The hyperfine ground state of a metal ion with 21 nuclei

A spin 1, S₁, has H = Σ A S₁·I (model values, MHz) with 1 × ⁵⁹Co (I = 7/2, A = 24), 6 × ¹⁹F (I = 1/2, A = 20), 6 × ¹⁹F (I = 1/2, A = 12), 6 × ³¹P (I = 1/2, A = 4) and 2 × ¹⁴N (I = 1, A = −2). Bound the lowest energy E₀.

Bounds are rounded outwards (lower ones down, upper ones up), term by term in the sums for δ. Errors come from the printed bounds.

E₀ is at least the sum of the minima of H's parts, and for spins a ≤ b a dot product lies between −a(b+1) and ab. Nucleus by nucleus, E₀ ≥ −24×1×(7/2 + 1) − 6×20×(1/2)×(1 + 1) − 6×12×(1/2)×(1 + 1) − 6×4×(1/2)×(1 + 1) − 2×2×1×1 = −328.

Call the groups' total spins S₂ to S₆. A star of bonds has no sign problem, so by Perron–Frobenius the ground state has each at its largest size, K = 7/2 for S₂, 6×1/2 = 3 for S₃, 6×1/2 = 3 for S₄, 6×1/2 = 3 for S₅ and 2×1 = 2 for S₆. Lieb–Mattis gives its total spin, S = |7/2 + 3 + 3 + 3 − 2 − 1| = 19/2. The collinear state gives E₀ ≤ −1×(24×7/2 + 20×3 + 12×3 + 4×3 + 2×2) = −196, and group by group E₀ ≥ −24×1×(7/2 + 1) − 20×1×(3 + 1) − 12×1×(3 + 1) − 4×1×(3 + 1) − 2×1×2 = −256.

Slice the couplings into nested layers, each with one coupling to a sum of spins S(…):
  4 S₁·S₂ ≥ −4×1×(7/2 + 1) = −18
  8 S₁·S(2,3) ≥ −8×1×(13/2 + 1) = −60
  8 S₁·S(2,3,4) ≥ −8×1×(19/2 + 1) = −84
  4 S₁·S(2,3,4,5) ≥ −4×1×(25/2 + 1) = −54
  −2 S₁·S₆ ≥ −2×1×2 = −4
So E₀ ≥ −220.

The negative couplings give at least −4, and the positive ones can be treated better. Split S₁ into 2 spins 1/2, and minimize each alone. For spin 1/2 and A > 0 the ground state has every group up and the central spin down, mixed with single flip-flops. Its energy is −ΣAK/2 − δ, where the secular equation reads δ = Σ A²K/(2ΣAK + 2δ − A). Here 2ΣAK = 384 and A²K = 24²×7/2 = 2016, 20²×3 = 1200, 12²×3 = 432, 4²×3 = 48. The right side falls with δ, so upper and lower bounds alternate, starting from half the largest A:
  δ ≤ 12 gives δ ≥ 2016/384 + 1200/388 + 432/396 + 48/404 ≥ 5.25 + 3.092 + 1.09 + 0.118 = 9.55
  δ ≥ 9.55 gives δ ≤ 2016/379.1 + 1200/383.1 + 432/391.1 + 48/399.1 ≤ 5.318 + 3.133 + 1.105 + 0.121 = 9.677
  δ ≤ 9.677 gives δ ≥ 2016/379.354 + 1200/383.354 + 432/391.354 + 48/399.354 ≥ 5.3142 + 3.1302 + 1.1038 + 0.1201 = 9.6683
  δ ≥ 9.6683 gives δ ≤ 2016/379.3366 + 1200/383.3366 + 432/391.3366 + 48/399.3366 ≤ 5.3146 + 3.1305 + 1.104 + 0.1202 = 9.6693
So E₀ ≥ −4 − 2×(384/4 + 9.6693) = −215.3386.

From above, couple spins of sizes a and b to c (a ⊗ b → c), step by step. In a coupled state Sᵢ acts as gᵢS(X) (projection theorem), with g = 1 at first. Joining X to Y adds the energy G times the product S(X)·S(Y), where G = Σ A gᵢgⱼ over the bonds between them:
  Align S(2,3,4) to 19/2: g = 6/19 for spin 3 and 7/19 for spin 7/2.
  S₁ with S(2,3,4), 1 ⊗ 19/2 → 17/2: product (80.75 − 2 − 99.75)/2 = −10.5, G = 24×(7/19) + 20×(6/19) + 12×(6/19) = 360/19, energy −3780/19; g scales by (2 − 10.5)/80.75 = −2/19 and 21/19.
  S(1,2,3,4) with S₅, 17/2 ⊗ 3 → 23/2: product (143.75 − 80.75 − 12)/2 = 25.5, G = 4×(−2/19) = −8/19, energy −204/19; g scales by (80.75 + 25.5)/143.75 = 17/23 and 6/23.
  S(1…5) with S₆, 23/2 ⊗ 2 → 19/2: product (99.75 − 143.75 − 6)/2 = −25, G = −2×(−34/437) = 68/437, energy −1700/437.
So E₀ ≤ −3780/19 − 204/19 − 1700/437 < −213.57, with S = 19/2.

Diagonalizing 400 states certifies −215.18 ≤ E₀ ≤ −215.17 MHz. Measured from the upper end, and relative to the 19.17 that it gains below the collinear state, the errors are 589% for nuclei, 213% for groups, 25% for layers, 0.88% for δ and 8.3% for the coupled state. At total Sᶻ = 19/2, ⟨Sᶻ⟩ ≈ −0.884 for S₁, 3.379 for S₂, 2.911 for S₃, 2.936 for S₄, 2.965 for S₅ and −1.807 for S₆.